The order of the low levels of Li₂He₂⁸⁺ (line with spacings R, 2R and R, R = 1 bohr)

Two electrons move in the continuum around fixed nuclei: Li(1), He(1), He(2) and Li(2) lie on a line in that order, with spacings R, 2R and R, where R = 1. In atomic units Ĥ = h₁ + h₂ + 1/r₁₂, with h = −∇²/2 − 3/r_Li(1) − 2/r_He(1) − 2/r_He(2) − 3/r_Li(2). Energies omit the nuclear repulsion, 2·6/1 + 4/2 + 2·6/3 + 9/4 = 20.25. The point group is D∞h, of whose rotations about the z axis only multiples of 45° are used to sort the states. Levels are numbered 1¹Σg⁺, 2¹Σg⁺, … in each sector. How much of their order can be proved?

Bounds are rounded outwards (lower ones down, upper ones up). Gaps come from the printed numbers.

The states of h below −2.44 are counted by the eigenvalues above 1 of its Birman–Schwinger kernel. Expanding that in 2024 Sturmians, with a bound on the rest, shows that eigenvalue number 24 is at most 0.969, so there are only 23: 5×σg + 4×σu + 3×πu + 2×πg + δg + δu. Gaussian orbitals |i⟩ approximate those, and πg + σg + πu more allow for correlation. Bounds on their residuals prove h ≥ Σ eᵢ|i⟩⟨i| − 2.44(1 − P), where P projects on all 28. These are the main ones used below, with their radius about the centre of charge, their mean inverse distance from each kind of centre (which shows where they sit) and their e:

orbital | √⟨r²⟩ | ⟨1/r_Li(1)⟩ | ⟨1/r_He(1)⟩ | e
1σg | 1.87 | 1.46 | 0.86 | −8.171
1σu | 1.89 | 1.48 | 0.85 | −8.158
2σg | 1.40 | 0.84 | 1.19 | −6.176
2σu | 1.51 | 0.90 | 1.30 | −5.839
1πu | 1.8 | 0.55 | 0.68 | −4.287

Without repulsion a configuration has its bare energy, the sum of its e. A state with an electron outside P is only known to lie above −8.171 − 2.44 = −10.611, a ceiling on every bound from these orbitals. Bazley's projection restores part of the repulsion: by Cauchy–Schwarz, 1/r₁₂ is at least the operator that is (Q r₁₂ Q)⁻¹ on a set Q of configurations and 0 elsewhere, so that replacement lowers every level. Here Q holds all 784 products, and the true Ĥ in the same space gives upper bounds (36 s). Each gap is relative to the level's distance below the one-electron ion at −8.169.

level | leading configuration (uncertified) | its bare energy | lower | upper | gap
1¹Σg⁺ | (1σg)² 51% | −8.171 − 8.171 = −16.342 | −16.044 | −16.040 | 0.051%
1³Σu⁺ | 1σg 1σu over 99% | −8.171 − 8.158 = −16.329 | −16.044 | −16.039 | 0.064%
1¹Σu⁺ | 1σg 1σu 94% | −8.171 − 8.158 = −16.329 | −14.962 | −14.758 | 3.1%
2¹Σg⁺ | (1σu)² 48% | −8.158 − 8.158 = −16.316 | −14.960 | −14.758 | 3.1%
1³Σg⁺ | 1σg 2σg 78% | −8.171 − 6.176 = −14.347 | −13.892 | −13.883 | 0.16%
2³Σu⁺ | 1σu 2σg 78% | −8.158 − 6.176 = −14.334 | −13.866 | −13.856 | 0.18%
2¹Σu⁺ | 1σu 2σg 63% | −8.158 − 6.176 = −14.334 | −13.861 | −13.845 | 0.28%
3¹Σg⁺ | 1σg 2σg 64% | −8.171 − 6.176 = −14.347 | −13.844 | −13.826 | 0.32%
3³Σu⁺ | 1σg 2σu 77% | −8.171 − 5.839 = −14.010 | −13.308 | −13.252 | 1.1%
2³Σg⁺ | 1σu 2σu 78% | −8.158 − 5.839 = −13.997 | −13.301 | −13.246 | 1.1%
3¹Σu⁺ | 1σg 2σu 59% | −8.171 − 5.839 = −14.010 | −12.966 | −12.723 | 5.3%
4¹Σg⁺ | 1σu 2σu 60% | −8.158 − 5.839 = −13.997 | −12.961 | −12.720 | 5.3%
1³Πu | 1σg 1πu 74% | −8.171 − 4.287 = −12.458 | −12.058 | −12.052 | 0.15%
1¹Πg | 1σu 1πu 70% | −8.158 − 4.287 = −12.445 | −12.050 | −12.044 | 0.15%
1¹Πu | 1σg 1πu 71% | −8.171 − 4.287 = −12.458 | −12.049 | −12.043 | 0.15%
1³Πg | 1σu 1πu 73% | −8.158 − 4.287 = −12.445 | −12.047 | −12.042 | 0.13%
5¹Σg⁺ | (2σg)² 81% | −6.176 − 6.176 = −12.352 | −11.707 | −11.671 | 1.0%

The same calculation puts every other level at −11.594 or above, so exactly 8·1 + 2·2 + 5·3 + 2·6 = 39 states lie lower, counting each level's spin and spatial degeneracy. The proved order is {1¹Σg⁺, 1³Σu⁺} < {1¹Σu⁺, 2¹Σg⁺} < 1³Σg⁺ < {2³Σu⁺, 2¹Σu⁺} < 3¹Σg⁺ < {3³Σu⁺, 2³Σg⁺} < {3¹Σu⁺, 4¹Σg⁺} < 1³Πu < {1¹Πg, 1¹Πu, 1³Πg} < 5¹Σg⁺, with overlapping enclosures in braces.

Separate Temple–Lehmann bounds with correlated Gaussians narrow 1¹Σg⁺ to [−16.0402251, −16.0401960], 1³Σu⁺ to [−16.0400652, −16.0400531], 1¹Σu⁺ to [−14.788438, −14.788299], 2³Σu⁺ to [−13.85720, −13.85705] and 3³Σu⁺ to [−13.25878, −13.25849]. That sharpens the order to 1¹Σg⁺ < 1³Σu⁺ < {2¹Σg⁺, 1¹Σu⁺} < 1³Σg⁺ < {2¹Σu⁺, 2³Σu⁺} < 3¹Σg⁺ < {2³Σg⁺, 3³Σu⁺} < {3¹Σu⁺, 4¹Σg⁺} < 1³Πu < {1¹Πg, 1¹Πu, 1³Πg} < 5¹Σg⁺.

Where one configuration makes up at least half of both a triplet and a singlet of the same symmetry, the best of these enclosures test Hund's rule. The means are those of the pure configuration in each spin:

configuration | levels | ⟨r₁₂⟩ | ⟨1/r₁₂⟩ | singlet − triplet | lower level
1σg 1σu | 1³Σu⁺, 1¹Σu⁺ | 3.60, 0.800 | 0.287, 1.70 | [1.2516151, 1.2517662] | triplet
1σg 2σg | 1³Σg⁺, 3¹Σg⁺ | 2.14, 1.98 | 0.600, 0.895 | [0.039, 0.066] | triplet
1σu 2σg | 2³Σu⁺, 2¹Σu⁺ | 2.16, 1.98 | 0.612, 0.877 | [−0.00395, 0.01220] | undecided
1σg 2σu | 3³Σu⁺, 3¹Σu⁺ | 2.16, 2.00 | 0.640, 0.946 | [0.29249, 0.53578] | triplet
1σu 2σu | 2³Σg⁺, 4¹Σg⁺ | 2.17, 2.01 | 0.628, 0.952 | [0.285, 0.581] | triplet
1σg 1πu | 1³Πu, 1¹Πu | 2.38, 2.30 | 0.542, 0.612 | [0.003, 0.015] | triplet
1σu 1πu | 1³Πg, 1¹Πg | 2.36, 2.33 | 0.544, 0.606 | [−0.008, 0.003] | undecided